Lower bounds from smaller clusters, for a biexciton with hole mass 3 and electron masses 5 and 1 in a plane

Four point charges move in a continuous plane, with H = Σ pᵢ²/2mᵢ + Σᵢ<ⱼ qᵢqⱼ/rᵢⱼ and ħ = 1. Particles 1 to 4 have charges −1, +1, +1, −1 and masses 5, 3, 3, 1. E is the bottom of the spectrum, at zero total momentum, with identical particles symmetric in space. Labels such as 12 name groups of particles. Bound E by splitting H.

Bounds are rounded outwards (lower ones down, upper ones up). Gaps, and percentages of them, come from the printed numbers.

If H is split into pieces, E is at least the sum of their ground energies. An attraction −g/r with kinetic energy νk²/2, where the momentum k is conjugate to the separation, has the ground energy −2g²/ν. An isolated pair has ν = 1/mᵢ + 1/mⱼ:
attracting pairs | g | ν | energy alone
12, 13 | 1 | 8/15 | −3.75
24, 34 | 1 | 4/3 | −1.5

Drop the repulsions (14, 23) and divide each particle's kinetic energy equally among its attractions. Rounded down, the pairs get ν₁₂ = ν₁₃ = 4/15; ν₂₄ = ν₃₄ = 2/3, so E ≥ −2[2 × 1/(4/15) + 2 × 1/(2/3)] = −21.000. Better, particle 1 gives 0.5 to 12 and 0.5 to 13; 2 gives all to 12; 3 gives all to 13; 4 gives 0.5 to 24 and 0.5 to 34. Then ν₁₂ = ν₁₃ = 13/30; ν₂₄ = ν₃₄ = 0.5, and E ≥ −2[2 × 1/(13/30) + 2 × 1/0.5] ≥ −17.231.

At zero total momentum p₁ can be eliminated, and any combination Σcₙpₙ with cⱼ − cᵢ = 1 (and c₁ = 0) is conjugate to the separation of i and j. A semidefinite program picks
k₁₂ = p₂ + 0.24p₃ + 0.465p₄, ν₁₂ = 0.47
k₁₃ = 0.24p₂ + p₃ + 0.465p₄, ν₁₃ = 0.47
k₂₄ = −0.198p₂ + 0.083p₃ + 0.802p₄, ν₂₄ = 0.773
k₃₄ = 0.083p₂ − 0.198p₃ + 0.802p₄, ν₃₄ = 0.773
To three decimals, Σνk² is 0.533p₂² + 0.533p₃² + 1.198p₄² + 0.4p₂·p₃ + 0.399p₂·p₄ + 0.399p₃·p₄, and twice the kinetic energy is 0.533p₂² + 0.533p₃² + 1.2p₄² + 0.4p₂·p₃ + 0.4p₂·p₄ + 0.4p₃·p₄. Unrounded, the latter minus the former is positive semidefinite. So E ≥ −2[2 × 1/0.47 + 2 × 1/0.773] ≥ −13.686.

A triple can also keep part of a repulsion. Each takes a positive part of the kinetic form, which fixes its three ν (rounded here, with their shares of the isolated values; the rest of each is spent in triples that lack that pair). Its energy is at least inf (hφ)/φ for its Hamiltonian h and any φ > 0 (Barta). Here log φ is a polynomial of 255 terms in compactified distances, and Bernstein expansions verify the infimum. With optimized shares:
123: potential −0.69/r₁₂ − 0.69/r₁₃ + 0.84/r₂₃, with ν₁₂ = 0.3416 (64%), ν₁₃ = 0.3416 (64%), ν₂₃ = 0.2057 (31%). Its pair 12 alone would have −2.787, and the triple is above −2.8896.
124 (and likewise 134): potential −0.31/r₁₂ − 0.69/r₂₄ + 0.5/r₁₄, with ν₁₂ = 0.1821 (34%), ν₂₄ = 0.6620 (50%), ν₁₄ = 0.2290 (19%). Its pair 24 alone would have −1.438, and the triple is above −1.4646.
234: potential −0.31/r₂₄ − 0.31/r₃₄ + 0.16/r₂₃, with ν₂₄ = 0.4559 (34%), ν₃₄ = 0.4559 (34%), ν₂₃ = 0.0168 (2.5%). Its pair 24 alone would have −0.4216, and the triple is above −0.7739.
So E ≥ −2.8896 − 2 × 1.4646 − 0.7739 ≥ −6.593.

From above, 200 correlated Gaussians give E ≤ −5.764, in ball arithmetic. Relative to that energy:
pieces | E ≥ | gap | seconds
pairs, equal shares | −21.000 | 264% | –
pairs, tuned shares | −17.231 | 199% | –
pairs, mixed momenta | −13.686 | 137% | 0.02
triples | −6.593 | 14% | 98
Thus −6.593 ≤ E ≤ −5.764, from the row for triples. Triples close 90% of the gap that pairs leave.

The rest is uncertified. The triples' own trial energies add up to −6.496, so up to about 12% of their gap comes from bounding them, and the rest from the splitting. With the repulsions dropped, the best triples would give about −13.2. In the Gaussian state the repulsion is 1.96 (14) and 2.40 (23), or 55% of the pairs' gap of 7.922. Each triple's mean in that state exceeds its bound. The last column is the loss, relative to |E|, of the best splitting without that triple and its copies.
triple | mean | excess, over all copies | loss without it
123 | −2.7127 | 0.1769 | 33%
124 (×2) | −1.2171 | 0.4950 | 40%
234 | −0.6175 | 0.1564 | 4.3%

The relaxations' optimal ⟨1/r⟩, beside the Gaussian state's:
pairs | coupling | pairs' optimum | triples' optimum | Gaussians
12, 13 | −1 | 8.51 | 5.3 | 5.38
14 | +1 | dropped | 1.6 | 1.96
23 | +1 | dropped | 1.9 | 2.40
24, 34 | −1 | 5.17 | 3.0 | 2.56